The third [3,1]Pᵉ level of four electrons on a many-valley donor of charge 6, by projecting the repulsion

In an isotropic effective-mass model, four electrons with spin and valley labels are bound to a fixed charge Z = 6. In the continuum and in effective hartree, H = Σᵢ(pᵢ²/2 − 6/rᵢ) + Σᵢ<ⱼ 1/rᵢⱼ. The sector [3,1]Pᵉ has an orbital function of Young symmetry [3,1] (three electrons can share an orbital, but not four), L = 1 and even parity, with multiplets at E₁ ≤ E₂ ≤ …. Enclose E₃.

Bounds and ranges are rounded outwards (lower ends down, upper ends up), with the blocks' levels rounded down. The shares kept and each step's gap come from the printed numbers.

Without repulsion the orbitals lie at −18/n², and [3,1]Pᵉ begins with 1s²2p² at −45; 1s²2p3p (two levels) at −42.5; 1s²2p4p (two levels) at −41.625. So E₃ ≥ −42.5. As Z → ∞ the third level becomes 1s²2p3p. The hydrogenic Slater integrals of 1s²2p3p, in units of Z, are F⁰ = 5/8 for 1s²; F⁰ = 59/243, G¹ = 112/2187 for 1s2p; F⁰ = 1783/16384, G¹ = 891/65536 for 1s3p; F⁰ = 36697/390625, F² = 2022/78125, G⁰ = 96768/9765625, G² = 110592/9765625 for 2p3p.

For a projector P on pair functions, Cauchy–Schwarz gives 1/r₁₂ ≥ P(P r₁₂ P)⁻¹P (Bazley). With a single function this replaces ⟨1/r₁₂⟩ by 1/⟨r₁₂⟩. At Z = 6 the six pairs of 1s²2p3p [3,1]Pᵉ are:
pair | number | ⟨1/r₁₂⟩ | ⟨r₁₂⟩ | share kept
1s² [2]S | 1 | F⁰ = 3.750 | 0.3646 | 73%
1s2p [1,1]P° | 0.0797 | F⁰ − G¹/3 = 1.354 | 0.8969 | 82%
1s2p [2]P° | 1.9203 | F⁰ + G¹/3 = 1.559 | 0.8514 | 75%
1s3p [1,1]P° | 1.0598 | F⁰ − G¹/3 = 0.6258 | 2.106 | 76%
1s3p [2]P° | 0.9402 | F⁰ + G¹/3 = 0.6801 | 2.097 | 70%
2p3p [1,1]Pᵉ | 0.8605 | F⁰ − F²/5 + G⁰ − G²/5 = 0.5785 | 2.244 | 77%
2p3p [2]Pᵉ | 0.1395 | F⁰ − F²/5 − G⁰ + G²/5 = 0.4867 | 2.298 | 89%
Summed over pairs, that keeps 6.48 of a repulsion of 8.72.

Let P cover all pairs from 1s, 2p–3p, so that an electron outside this set feels no repulsion. Lower all omitted orbitals of each l to the first of them, written for instance ≥3d (Fox). This comparison Hamiltonian splits into blocks. The inner block, with all four in the set, has 17 states, starting at −36.900, −35.916 and −35.719. The others have infinitely degenerate levels. Here are the lowest few, one for each symmetry of the core, which is named by its largest component:
1s² [2]S + ≥3d, ≥3d: −33.243 − 18/9 − 18/9 ≥ −37.243
1s²2p [2,1]P° + ≥4p: −35.465 − 18/16 ≥ −36.590
1s²2p [3]P° + ≥4p: −35.380 − 18/16 ≥ −36.505
The first undercuts −35.719, so E₃ ≥ −37.243.

Next we add hydrogenic shells or compact orbitals r^(l+j) exp(−12r), j = 0, 1, …, whose one-electron levels are also replaced by lower bounds. Compact (1,1) means one s and one p in all. At each step E₃ lies above the lesser of the two block columns, and below full CI in the same orbitals, all verified in interval arithmetic. Gaps are relative to 7.578, the best CI energy's rise above −42.5, and times leave out the integrals and the other moves.
step | added | states | inner block's third level | lowest other block | CI | gap | seconds | other moves tried, and their gaps
1 | 1s, 2p–3p | 17 | −35.719 | [2]S + ≥3d, ≥3d at −37.243 | −33.673 | 47% | 0.2 | –
2 | 4p–5p, 3d | 348 | −35.945 | [2,1]P° + ≥6p at −35.945 | −34.721 | 16% | 0.3 | compact (1,1): 38%
3 | compact (1,1) | 847 | −35.383 | [2,1]P° + ≥6p at −35.384 | −34.793 | 7.8% | 0.4 | 6p: 16%
4 | compact (2,2,1) | 2726 | −35.167 | [2,1]P° + ≥6p at −35.179 | −34.871 | 4.1% | 1 | 6p: 7.7%
5 | compact (3,3,2,1) | 9111 | −35.077 | [2,1]P° + ≥6p at −35.099 | −34.904 | 2.6% | 3.5 | 6p: 3.8%
6 | compact (5,4,3,2) | 25930 | −35.033 | [2,1]P° + ≥6p at −35.061 | −34.919 | 1.9% | 8.7 | 6p: 2.2%
7 | 6p | 32627 | −35.032 | [2,1]P° + ≥7p at −34.928 | −34.920 | 1.5% | 12 | –
8 | 4d | 42292 | −35.026 | [2,1]P° + ≥7p at −34.927 | −34.922 | 1.4% | 14 | 7p: 1.5%
Step 2 moves the limiting block's ≥3d to ≥4d for two electrons, worth 18(1/9 − 1/16 + 1/9 − 1/16) = 1.75, and the bound, now set by the inner block, gains 1.298. Step 7 moves the limiting block's ≥6p to ≥7p, worth 18(1/36 − 1/49) = 0.133, and the bound, now set by the inner block, gains 0.029. Thus −35.026 ≤ E₃ ≤ −34.922, from step 8.

These diagnostics are uncertified, and use unrounded values. The last CI state's repulsion of 6.41 comes mainly from the pair symmetries below. The fourth column is the share that the projection misses in each step's own CI state. The last is how far the third inner level, whichever state that then is, falls if this symmetry's repulsion is dropped.
symmetry | pairs | repulsion | missed at steps 1–8 | fall
[2]S | 1.00 | 3.44 | 26%, 26%, 6.4%, 3.0%, 2.1%, 1.7%, 1.7%, 1.7% | 3.53
[2]P° | 2.85 | 2.16 | 25%, 6.5%, 4.3%, 2.4%, 1.3%, 0.84%, 0.83%, 0.77% | 2.41
[1,1]P° | 1.14 | 0.507 | 8.3%, 4.0%, 2.6%, 1.4%, 0.72%, 0.40%, 0.39%, 0.30% | 1.52
[1,1]Pᵉ | 0.86 | 0.258 | 12%, 3.9%, 3.8%, 3.7%, 3.3%, 2.8%, 2.8%, 1.1% | 0.0957
[2]Pᵉ | 0.14 | 0.0465 | 11%, 3.4%, 3.3%, 3.1%, 2.8%, 2.4%, 2.3%, 0.88% | 0.0395
In all 0.079 is missed, 73% of it in [2]S pairs, against a last gap of 0.104. Traces aside, the CI state (in brackets, the inner block's) has 1.999 (1.999) s, 1.999 (1.999) p and 0.003 (0.002) d electrons, and in unscreened orbitals it includes 52% (50%) 1s²2p4p, 17% (20%) 1s²2p3p, 10% (8.2%) 1s²3p4p and 9.8% (9.9%) 1s²3p².

A core with L = 0 and even parity can't couple with a free electron to Pᵉ. The [3,1]Pᵉ continuum starts at the lowest [2,1]P° level of three electrons, which a separate calculation puts in [−34.49, −34.48]. So E₃ is bound by 0.43 to 0.55. Step 8's other eigenvalues put E₁ in [−35.896, −35.777] and E₂ in [−35.137, −35.038]. With the inner block's next level in place of its third, the best step gives only E₄ ≥ −34.927, which proves no gap above E₃.

Beyond first order, Δ = E₃ + (85/72)Z² − 1.45340Z lies in [−1.247, −1.142]. Projection and CI at other charges give:
Z = 4 (1s, 2p–8p, 3d–4d, 4f + 14 compact): E₃ in [−14.330, −14.219], Δ in [−1.255, −1.143]
Z = 10 (1s, 2p–7p, 3d + 14 compact): E₃ in [−104.901, −104.639], Δ in [−1.380, −1.117]